Which of P, Q, G, T1 and T2 are needed: 8 electrons in 6 orbitals of methyl vinyl ether

Methyl vinyl ether (C₃H₆O, SMILES COC=C, with its heavy atoms numbered from the left). Bond lengths in Å: C1–O 1.41; C1–H6 1.10. We keep 8 electrons in 6 localized RHF/cc-pVDZ orbitals, and freeze the other 24. Filled in the mean field: 1 = σ(C1–O), 2 = sp(O), 3 = σ(C1–H6), 4 = p(O). Empty: 5 = σ*(C1–O), 6 = σ*(C1–H6).

H = Σ h_pq E_pq + ½ Σ (pq|rs)(E_pq E_rs − δ_qr E_ps), where E_pq = a_p†a_q + b_p†b_q, and a and b annihilate up and down electrons. Our bounds are for this finite model, defined by these rounded integrals, with h_pq = h_qp, (pq|rs) = (qp|rs) = (rs|pq) and all others zero. Repulsion integrals under 12 were replaced by their mean field. All energies are in millihartree.
h11 = −4925, h22 = −4613, h33 = −3244, h44 = −4344, h55 = −3565, h66 = −2413, h12 = −306, h13 = −111, h14 = 34, h15 = 576, h16 = 3, h23 = 24, h25 = 113, h26 = −40, h34 = 87, h35 = −179, h36 = −338, h46 = −124, h56 = −129
(11|11) = 831, (11|22) = 591, (11|33) = 388, (11|44) = 632, (11|55) = 692, (11|66) = 400, (22|22) = 888, (22|33) = 258, (22|44) = 694, (22|55) = 521, (22|66) = 269, (33|33) = 703, (33|44) = 282, (33|55) = 439, (33|66) = 633, (44|44) = 737, (44|55) = 535, (44|66) = 290, (55|55) = 661, (55|66) = 450, (66|66) = 623
(12|12) = 35, (14|14) = 56, (15|15) = 176, (16|16) = 12, (24|24) = 82, (25|25) = 34, (35|35) = 25, (36|36) = 153, (45|45) = 24, (56|56) = 26
(11|12) = 32, (11|13) = 16, (11|15) = −106, (11|25) = −46, (11|34) = −15, (11|35) = 38, (11|36) = 88, (11|46) = 18, (11|56) = 20, (22|12) = 33, (22|15) = −170, (22|16) = −13, (22|26) = 32, (22|35) = 24, (22|36) = 40, (22|46) = 45, (22|56) = 14, (33|14) = −17, (33|15) = 82, (33|16) = 24, (33|25) = −29, (33|26) = −15, (33|46) = −23, (33|56) = 12, (44|12) = 26, (44|15) = −167, (44|16) = −12, (44|26) = 19, (44|35) = 27, (44|36) = 41, (44|46) = 45, (44|56) = 17, (55|12) = 17, (55|13) = 12, (55|15) = −27, (55|25) = −39, (55|35) = 23, (55|36) = 108, (66|15) = 82, (66|16) = 18, (66|25) = −29, (66|26) = −13, (66|46) = −22
(12|15) = −21, (12|25) = −26, (13|35) = 14, (13|56) = 13, (14|24) = 36, (14|45) = −29, (14|56) = −12, (15|26) = −12, (15|36) = 34, (15|46) = −25, (16|35) = 12, (16|56) = 15, (24|45) = −16, (35|56) = 21

We want the energy E of the lowest singlet to within 1. In which order should the standard conditions be added, and which make others redundant? The variational 2-RDM (two-electron reduced density matrix) lower bound, or bootstrap, is a semidefinite program. Its unknowns are the one- and two-body moments (expectation values), and it minimizes ⟨H⟩ under conditions that the true state meets. The moments that it finds, the minimizer, need not be those of any state. They can be taken real, and averaged over spin rotations. They obey the sum rules ⟨N⟩ = 8, ⟨E_pq N⟩ = 8⟨E_pq⟩ and ⟨S²⟩ = 0, with ⟨b_p†a_q S₊⟩ = 0 since S₊ = Σ a_p†b_p annihilates a singlet. The usual conditions are ⟨O†O⟩ ≥ 0 for every O that removes two electrons (the P condition), adds two (Q) or moves one (G), and each splits into a singlet and a triplet block by the spin of O. We start with P alone. We leave aside doublet T2, which is by far the largest block. At each step we try several further conditions, and keep the cheapest that meets the target, or else the cheapest that gains at least half as much as the best.

For orbital 1, say, α1 = a1†a1, β1 = b1†b1, α1′ = 1 − α1, n1 = E11, m1 = 2 − n1, S1 is its spin, and z1 and s1 project on zero and single occupation. A configuration lists the number of electrons in each orbital. The upper bound comes from a truncated configuration-interaction (CI) trial state, here CISD (up to two electrons moved from 222200), at −20091.584. Its main configurations, with their weights rounded down, are 222200 98.2%, 220202 0.78%, 022220 0.69%, 121211 0.06%, 122111 0.05%, 112220 0.02%. We build several such states with the help of full CI, which is affordable here, and pick one with a small error. Full CI also guides the search, by showing how much is left to gain. Numbers are computed in floating point unless they are called proved. Proved bounds are rounded outwards. Unproved energies and gains can be off by 1 in their last digit, as we round them so that they add up. Working uses the printed numbers, an expectation value given without working uses the unrounded moments, and a 0 may be a small number rounded.

Step 1. P alone gives −25199.768, which leaves a gap of 5108.184. We show a few of the moments, rounded, in units of 10⁻³. We mostly pick ones that differ a lot from the trial state's, or that a test below depends on.
moment | meaning | trial state | minimizer
m3 | holes in σ(C1–H6) | 17 | −1939
z3 | σ(C1–H6) empty | 8 | −2938
m2m3 | holes in sp(O) times holes in σ(C1–H6) | 0 | 6834
S1·S3 | spin correlation of σ(C1–O) and σ(C1–H6) | 0 | −1150
S2·S3 | spin correlation of sp(O) and σ(C1–H6) | 0 | −1619
E21 | an electron from σ(C1–O) to sp(O) | 3 | 1792
E51 | an electron from σ(C1–O) to σ*(C1–O) | 10 | −603
Against the trial state, the minimizer changes the terms of H that move no electrons by −2629.99. Among the others, it saves most on moving an electron from σ(C1–O) to σ*(C1–O) (−1378.12), then an electron from σ(C1–O) to sp(O) (−1096.73).

To find the numbered tests, we scan thousands of simple inequalities at the minimizer, and pick a few that it breaks, favouring short ones with a large estimated gain.

(1) X = −α3′ − β3′ − α4′ takes integer values, so X(X − 1) ≥ 0.
⟨½X(X − 1)⟩ = ⟨α3′ + β3′ + α4′ + α3′β3′ + α3′α4′ + β3′α4′⟩ = −969 + (−969) + 984 + (−2938) + (−945) + (−934) = −5771, which is impossible. The trial state gives 25.2.

(2) This tests a diagonal element of Q on σ(C1–H6), with u = a3†b3†.
⟨u†u⟩ = ⟨α3′β3′⟩ = −2938, which is impossible. The trial state gives 8.

Erdahl's T1 condition is ⟨O†O + OO†⟩ ≥ 0 for any sum O of products of three annihilators. The three-body terms cancel. T2 is like T1, but for products of a creator followed by two annihilators. Doublet or quartet limits O to that spin.
A condition's cost is its number of Lagrange multipliers: one for an equation or inequality, and r(r + 1)/2 for each spin block with r rows, which makes 2034 for P, Q and G. Its least eigenvalue is that of its matrix at the current minimizer, in the moments' units, with a row for each distinct product of operators. Its gain is the rise in the bound when we add it and solve again.
condition | cost | least eigenvalue | gain
singlet Q | 231 | −2962 | 4103.662
triplet Q | 120 | −1000 | 3232.604
singlet G | 666 | −11886 | 5089.171
triplet G | 666 | −5943 | 4707.886
doublet T1 | 2485 | −2981 | 4414.788
quartet T1 | 210 | −1000 | 3066.080
quartet T2 | 4095 | −5943 | 5091.895
We keep triplet Q, and the gap falls to 1875.580.

Step 2.
moment | meaning | trial state | minimizer
z2 | sp(O) empty | 0 | −991
z3 | σ(C1–H6) empty | 8 | −989
S1·S2 | spin correlation of σ(C1–O) and sp(O) | 0 | −2014
S3·S4 | spin correlation of σ(C1–H6) and p(O) | 0 | −1473
E51 | an electron from σ(C1–O) to σ*(C1–O) | 10 | 248

(3) This tests a diagonal element of T1 on σ(C1–H6) and σ*(C1–H6), with u = a3b3a6, writing (u,v) for ⟨u†v + vu†⟩.
(u,u) = ⟨α3β3α6 + α3′β3′α6′⟩ = ⟨α6 + α3′β3′ − α3′α6 − β3′α6⟩ = 15 + (−989) − 4 − 8 = −986, which is impossible. The trial state gives 0.5.

(4) This tests a diagonal element of Q on sp(O), with u = a2†b2†.
⟨u†u⟩ = ⟨α2′β2′⟩ = −991, which is impossible. The trial state gives 0.3.

condition | cost | least eigenvalue | gain
singlet Q | 231 | −999 | 1849.804
singlet G | 666 | −2563 | 1863.131
triplet G | 666 | −1851 | 1808.615
doublet T1 | 2485 | −996 | 1856.538
quartet T1 | 210 | 0 | 0.000
quartet T2 | 4095 | −1852 | 1869.252
The last addition has cut the gain of quartet T1 from 3066.080 to 0.000. We keep singlet Q, and the gap falls to 25.776.

Step 3.
moment | meaning | trial state | minimizer
m1n6 | holes in σ(C1–O) times electrons in σ*(C1–H6) | 1 | 52
m3n5 | holes in σ(C1–H6) times electrons in σ*(C1–O) | 1 | 52
E51² | a pair from σ(C1–O) to σ*(C1–O) | −166 | −253
E63² | a pair from σ(C1–H6) to σ*(C1–H6) | −176 | −263
E51E63 | electrons from σ(C1–O) to σ*(C1–O) and from σ(C1–H6) to σ*(C1–H6) | −41 | −392
With K = n5 + n6 electrons excited, ⟨K(K − 1)⟩/⟨K⟩ would be 1 for double excitations alone. It is 0.99 in the trial state and 2.88 in the minimizer, whose excitations come in larger bunches.

(5) This tests the amplitude for moving a pair from σ(C1–H6) to σ*(C1–H6) with the G operators u = b3†b6, v = a1†a5 and w = a6†a3.
⟨u†u⟩ = ⟨β3′β6⟩ = 13
⟨v†v⟩ = ⟨α1′α5⟩ = 13
⟨w†w⟩ = ⟨α3α6′⟩ = ⟨1 − α3′ − α6 + α3′α6⟩ = 1000 − 14 − 14 + 13 = 985
⟨u†v⟩ = ⟨a1†b6†b3a5⟩ = 0
⟨u†w⟩ = ⟨a6†b6†b3a3⟩ = −132
⟨v†w⟩ = ⟨a5†a6†a3a1⟩ = −109
For O = 6u + 5v + w, ⟨O†O⟩ = 36(13) + 25(13) + 985 + 60(0) + 12(−132) + 10(−109) = −896, which is impossible. The trial state gives 423.

(6) This tests the amplitude for moving a pair from σ(C1–H6) to σ*(C1–H6) with the T1 operators u = a1a3b6, v = a3b3a5 and w = a5a6b6.
(u,u) = ⟨α1α3β6 + α1′α3′β6′⟩ = ⟨β6 + α1′α3′ − α1′β6 − α3′β6⟩ = 14 + 12 − 13 − 13 = 0
(v,v) = ⟨α3β3α5 + α3′β3′α5′⟩ = ⟨α5 + α3′β3′ − α3′α5 − β3′α5⟩ = 14 + 18 − 13 − 13 = 6
(w,w) = ⟨α5α6β6 + α5′α6′β6′⟩ = ⟨1 − α5 − α6 − β6 + α5α6 + α5β6 + α6β6⟩ = 1000 − 14 − 14 − 14 + 13 + 10 + 18 = 999
(u,v) = ⟨a1†b6†b3a5⟩ = 0
(u,w) = ⟨a5†a6†a3a1⟩ = −109
(v,w) = ⟨a6†b6†b3a3⟩ = −132
For O = 6u + 5v + w, (O,O) = 36(0) + 25(6) + 999 + 60(0) + 12(−109) + 10(−132) = −1479, which is impossible. The trial state gives 501.

condition | cost | least eigenvalue | gain
singlet G | 666 | −93 | 22.155
triplet G | 666 | −10 | 3.619
doublet T1 | 2485 | −38 | 23.009
quartet T1 | 210 | 0 | 0.000
quartet T2 | 4095 | −38 | 23.983
We keep singlet G, and the gap falls to 3.621.

Step 4. The unit is now 10⁻⁴.
moment | meaning | trial state | minimizer
z3 | σ(C1–H6) empty | 80 | 95
m3n5 | holes in σ(C1–H6) times electrons in σ*(C1–O) | 13 | 237
n5n6 | electrons in σ*(C1–O) times electrons in σ*(C1–H6) | 13 | 215
E51² | a pair from σ(C1–O) to σ*(C1–O) | −1656 | −1835
E61E53 | electrons from σ(C1–O) to σ*(C1–H6) and from σ(C1–H6) to σ*(C1–O) | −60 | −973
Against the trial state, the minimizer changes the terms of H that move no electrons by +4.99. Among the others, it saves most on moving a pair from σ(C1–O) to σ*(C1–O) (−3.15), then a pair from σ(C1–H6) to σ*(C1–H6) (−2.28), then two electrons from σ(C1–O) and σ(C1–H6) to σ*(C1–O) and σ*(C1–H6) (−2.06).
⟨K(K − 1)⟩/⟨K⟩ is 2.15, against 0.99 in the trial state.

(7) This tests the amplitude for moving a pair from σ(C1–H6) to σ*(C1–H6) with the T2 operators u = b3†a3b5, v = b3†a1b6 and w = a6†a1a3.
(u,u) = ⟨α3β3′β5 + α3′β3β5′⟩ = ⟨α3′ − α3′β3′ − α3′β5 + β3′β5⟩ = 89 − 95 − 67 + 51 = −22, which is already impossible
(v,v) = ⟨α1β3′β6 + α1′β3β6′⟩ = ⟨α1′ − α1′β3′ − α1′β6 + β3′β6⟩ = 88 − 48 − 60 + 88 = 68
(w,w) = ⟨α1α3α6′ + α1′α3′α6⟩ = ⟨1 − α1′ − α3′ − α6 + α1′α3′ + α1′α6 + α3′α6⟩ = 10000 − 88 − 89 − 93 + 45 + 47 + 88 = 9910
(u,v) = ⟨a1†b6†b5a3⟩ = −7
(u,w) = ⟨−a6†b5†b3a1⟩ = 389
(v,w) = ⟨a6†b6†b3a3⟩ = −953
For O = 14u − 9v − w, (O,O) = 196(−22) + 81(68) + 9910 − 252(−7) − 28(389) + 18(−953) = −15176, which is impossible. The trial state gives 8357.

(8) W = S1·S3 − S3·S5 vanishes unless σ(C1–H6) has an unpaired electron. If only orbital 1 has one too, W ≥ −¾, and if only 5 has, W ≥ −¼. If both have, W is 0 in the quartet and ±½√3 in the doublets. So, rounding down, W ≥ −⅞ s3.
⟨⅞ s3 + S1·S3 − S3·S5⟩ = ⅞(−12) + (−4) − 24 = −38.5, which is impossible. The trial state gives 0.9.

condition | cost | least eigenvalue | gain
triplet G | 666 | −94 | 2.085
doublet T1 | 2485 | −80 | 3.016
quartet T1 | 210 | 0.01 | 0.000
quartet T2 | 4095 | −96 | 3.215
We keep doublet T1, and the gap falls to 0.605.

That meets the target. Have later blocks made earlier ones redundant? We try without each, as long as one of P, Q and G stays whole to keep the moments bounded.
without | cost saved | gap
singlet P | 231 | 0.628
triplet P | 120 | 0.605
triplet Q | 120 | 0.749
singlet Q | 231 | 2.405
singlet G | 666 | 2.767
doublet T1 | 2485 | 3.621
We drop singlet P, the most costly that the target can spare.

without | cost saved | gap
triplet P | 120 | 0.628
singlet G | 666 | 2.776
doublet T1 | 2485 | 5.155
We drop triplet P.

without | cost saved | gap
singlet G | 666 | 2.776
doublet T1 | 2485 | 5.155
The target needs each of these.

T2′ extends T2 by letting each of its two squares add its own single annihilators, on any of the same orbitals, to O.
We are left with triplet Q, singlet Q, singlet G and doublet T1, which cost 3502 and leave 0.628. For comparison, P, Q and G leave 1.536, and all nine blocks leave 0.399. Adding all of T2′ to those, at a cost of 30201, would leave 0.338.

For the conditions that we kept, the Lagrange multipliers write H as a constant plus terms with nonnegative expectation values (a sum-of-squares certificate, too long to print). Rounding them and the trial state, checking in exact arithmetic and rounding the result outwards proves −20092.212 ≤ E ≤ −20091.583.
Evaluating the certificate in the trial state shows where the remaining gap is, rounded so as to add up: 0.028 in triplet Q, 0.127 in singlet Q, 0.232 in singlet G and 0.241 in doublet T1. Full CI gives −20091.920, so 0.336 of the gap is the trial state's own error.